Testing six moments of three boson modes

The a are boson annihilation operators. Does any state have these means?
  (a) ⟨a₁†a₁⟩ = 0.88, ⟨a₃†a₁⟩ = 0.56, ⟨a₃†a₃⟩ = 0.72, ⟨a₂†²a₁⟩ = 0.18, ⟨a₃†a₂²⟩ = −0.18, ⟨a₂†²a₂²⟩ = 0.16
  (b) ⟨a₁†a₁⟩ = 1.46, ⟨a₃†a₁⟩ = 0.38, ⟨a₃†a₃⟩ = 0.4, ⟨a₂†²a₁⟩ = 0.12, ⟨a₃†a₂²⟩ = −0.16, ⟨a₂†²a₂²⟩ = 0.08
  (c) ⟨a₁†a₁⟩ = 0.6, ⟨a₃†a₁⟩ = −0.32, ⟨a₃†a₃⟩ = 0.18, ⟨a₂†²a₁⟩ = 0.12, ⟨a₃†a₂²⟩ = 0.02, ⟨a₂†²a₂²⟩ = 0.22
  (d) ⟨a₁†a₁⟩ = 1.3, ⟨a₃†a₁⟩ = −0.2, ⟨a₃†a₃⟩ = 0.18, ⟨a₂†²a₁⟩ = 0, ⟨a₃†a₂²⟩ = −0.08, ⟨a₂†²a₂²⟩ = 0.08

(a) For A = x₁·a₁ + x₂·a₃ + x₃·a₂² with real x, every state has ⟨A†A⟩ = xᵀMx ≥ 0. Here Mᵢⱼ is the real part of ⟨Oᵢ†Oⱼ⟩, for the operators O in A. The given means are real, so the adjoint of each operator has the same mean:
  M₁₁ = ⟨a₁†a₁⟩; M₁₂ = ⟨a₃†a₁⟩; M₁₃ = ⟨a₂†²a₁⟩
  M₂₂ = ⟨a₃†a₃⟩; M₂₃ = ⟨a₃†a₂²⟩
  M₃₃ = ⟨a₂†²a₂²⟩
With the given numbers, M = [[0.88, 0.56, 0.18], [0.56, 0.72, −0.18], [0.18, −0.18, 0.16]]. No principal 2 × 2 minor is negative. Completing squares,
  50xᵀMx = (1/8)(9x₁ − 9x₂ + 8x₃)² + (1/1656)(305x₁ + 207x₂)² − (4616/207)x₁².

The squared forms are independent, so a negative coefficient makes xᵀMx negative for some x, and no state has these means. For example, A = a₁ − a₃ − a₂² demands −2⟨a₃†a₁⟩ + ⟨a₁†a₁⟩ + ⟨a₃†a₃⟩ − 2⟨a₂†²a₁⟩ + 2⟨a₃†a₂²⟩ + ⟨a₂†²a₂²⟩ ≥ 0, but −2·0.56 + 0.88 + 0.72 − 2·0.18 + 2·(−0.18) + 0.16 = −0.08.

(b) With the given numbers, M = [[1.46, 0.38, 0.12], [0.38, 0.4, −0.16], [0.12, −0.16, 0.08]]. Completing squares,
  50xᵀMx = (3x₁ − 4x₂ + 2x₃)² + (1/4)(31x₁ + 4x₂)² − (705/4)x₁².

No state has these means: A = a₁ − 2a₃ − 3a₂² demands −4⟨a₃†a₁⟩ + ⟨a₁†a₁⟩ + 4⟨a₃†a₃⟩ − 6⟨a₂†²a₁⟩ + 12⟨a₃†a₂²⟩ + 9⟨a₂†²a₂²⟩ ≥ 0, but −4·0.38 + 1.46 + 4·0.4 − 6·0.12 + 12·(−0.16) + 9·0.08 = −0.38.

(c) With the given numbers, M = [[0.6, −0.32, 0.12], [−0.32, 0.18, 0.02], [0.12, 0.02, 0.22]]. Completing squares,
  50xᵀMx = (1/9)(−16x₁ + 9x₂ + x₃)² + (14/9)(x₁ + 5x₃)² − 28x₃².

No state has these means: A = a₁ + 2a₃ − a₂² demands 4⟨a₃†a₁⟩ + ⟨a₁†a₁⟩ + 4⟨a₃†a₃⟩ − 2⟨a₂†²a₁⟩ − 4⟨a₃†a₂²⟩ + ⟨a₂†²a₂²⟩ ≥ 0, but 4·(−0.32) + 0.6 + 4·0.18 − 2·0.12 − 4·0.02 + 0.22 = −0.06.

(d) With the given numbers, M = [[1.3, −0.2, 0], [−0.2, 0.18, −0.08], [0, −0.08, 0.08]]. Completing squares,
  50xᵀMx = 4(−x₂ + x₃)² + 5(−2x₁ + x₂)² + 45x₁².

No square has a negative coefficient, which proves nothing by itself. But the means are those of (3 + 2a₃† − a₁†a₃† + 4a₁†² − a₂†² + a₃†²)|0⟩, of squared norm 50.